Counting the levels of OLi¹⁰⁺ under −3.125 at R = 1.2

An electron in ℝ³ has H = −½Δ − 8/r_A − 3/r_B in atomic units, with A and B fixed 1.2 apart. How many states, not counting spin, lie below E = −3.125?

Intervals for energies are rounded outwards (lower ends down, upper ends up). The percentage comes from the printed numbers.

The united atom, of charge 11, has n < 22/5 there, or 1 + 4 + 9 + 16 = 30 states. The classical phase space holds 26.3. None of this is a proof.

With ξ = (r_A+r_B)/1.2, η = (r_B−r_A)/1.2 and axial angular momentum ±m, 2r_Ar_B(H + 3.125) splits into
X = −∂(ξ²−1)∂ + m²/(ξ²−1) + 2.25(ξ²−1) − 13.2ξ and Y = −∂(1−η²)∂ + m²/(1−η²) + 2.25(1−η²) − 6η.
Its positive prefactor keeps the number of negative directions, so each pair of eigenvalues with αᵢ + βⱼ < 0 is one level under −3.125, whose united-atom name has l = j+m and n = i+l+1. On Laguerre and Legendre series X and Y are diagonal plus squares. Dropping all squares gives αᵢ ≥ 3(2i+m+1) − m²/4 − 28.16 and βⱼ ≥ l(l+1) − 6. Keeping the squares among the first N and L coefficients raises these floors, and setting the other coefficients to zero gives ceilings. That brackets the number of levels at each m:
N | L | m=0 | m=1 | m=2 | m=3 | m≥4 | states | time
0 | 0 | 0–23 | 0–14 | 0–9 | 0–4 | 0–1 | 0–79 | 2 ms
2 | 3 | 6–18 | 5–10 | 2–4 | 1 | 0 | 22–48 | 20 ms
3 | 5 | 8–12 | 5–6 | 3 | 1 | 0 | 26–32 | 20 ms
4 | 7 | 9–10 | 5 | 3 | 1 | 0 | 27–28 | 30 ms
5 | 9 | 9 | 5 | 3 | 1 | 0 | 27 | 30 ms

Here are the eigenvalues, each certified to a unit in its last place, and the last β with which each α has a negative sum. All of them grow with m, so the first empty m ends the list.
m = 0: α = −17.7, −12.0, −5.4, 3.7, …; β = −2.2, 4.2, 7.9, 13.5, 21.3, …. −17.7 pairs up to 13.5 (1sσ to 4fσ); −12.0 pairs up to 7.9 (2sσ to 4dσ); −5.4 pairs up to 4.2 (3sσ, 4pσ).
m = 1: α = −17.3, −10.0, −1.7, …; β = 2.0, 7.7, 13.5, 21.4, …. −17.3 pairs up to 13.5 (2pπ to 4fπ); −10.0 pairs up to 7.7 (3pπ, 4dπ).
m = 2: α = −16.5, −7.9, 1.8, …; β = 7.0, 13.5, 21.4, …. −16.5 pairs up to 13.5 (3dδ, 4fδ); −7.9 pairs up to 7.0 (4dδ).
m = 3: α = −15.4, −5.7, …; β = 13.5, 21.6, …. −15.4 pairs up to 13.5 (4fφ).
m = 4: α = −14.2, …; β = 21.7, …. No sum is negative.
That makes exactly 9 + 2×(5 + 3 + 1) = 27 states.

Compared with the united atom, 4sσ and 4pπ have risen above −3.125. The last level in is 4dδ, in [−3.271, −3.270], and the first out is 4pπ, in [−3.081, −3.080]. Phase space was 2.6% too low.

At R = 2.4, X's last terms become 9(ξ²−1) − 26.4ξ, and Y's 9(1−η²) − 12η.
m = 0: α = −25.33, −17.00, −4.61, 10.81, …; β = −5.08, 7.08, 13.53, 17.81, 25.39, …. −25.33 pairs up to 17.81 (1sσ to 4fσ); −17.00 pairs up to 13.53 (2sσ to 4dσ); −4.61 pairs up to −5.08 (3sσ).
m = 1: α = −22.8, −11.8, 2.3, …; β = 2.0, 12.2, 18.2, 25.5, …. −22.8 pairs up to 18.2 (2pπ to 4fπ); −11.8 pairs up to 2.0 (3pπ).
m = 2: α = −19.8, −6.7, …; β = 9.4, 18.3, 25.9, …. −19.8 pairs up to 18.3 (3dδ, 4fδ).
m = 3: α = −16.4, …; β = 17.4, …. No sum is negative.
That makes exactly 8 + 2×(4 + 2) = 20 states. From R = 1.2, the list loses 4fφ, 4dδ, 4dπ and 4pσ.

At R = 4.8, X's last terms become 36(ξ²−1) − 52.8ξ, and Y's 36(1−η²) − 24η.
m = 0: α = −44.8, −25.4, −1.5, 26.0, …; β = −11.0, 13.0, 32.0, 32.7, 43.3, 50.9, …. −44.8 pairs up to 43.3 (1sσ to 5gσ); −25.4 pairs up to 13.0 (2sσ, 3pσ); −1.5 pairs up to −11.0 (3sσ).
m = 1: α = −36.4, −14.4, 11.4, …; β = 2.0, 24.0, 38.8, …. −36.4 pairs up to 24.0 (2pπ, 3dπ); −14.4 pairs up to 2.0 (3pπ).
m = 2: α = −27.6, −3.5, …; β = 15.2, 34.9, …. −27.6 pairs up to 15.2 (3dδ).
m = 3: α = −18.6, …; β = 28.5, …. No sum is negative.
That makes exactly 8 + 2×(3 + 1) = 16 states. From R = 1.2, the list gains 5gσ but loses 4fφ, 4fδ, 4fπ, 4dδ, 4dπ, 4dσ and 4pσ.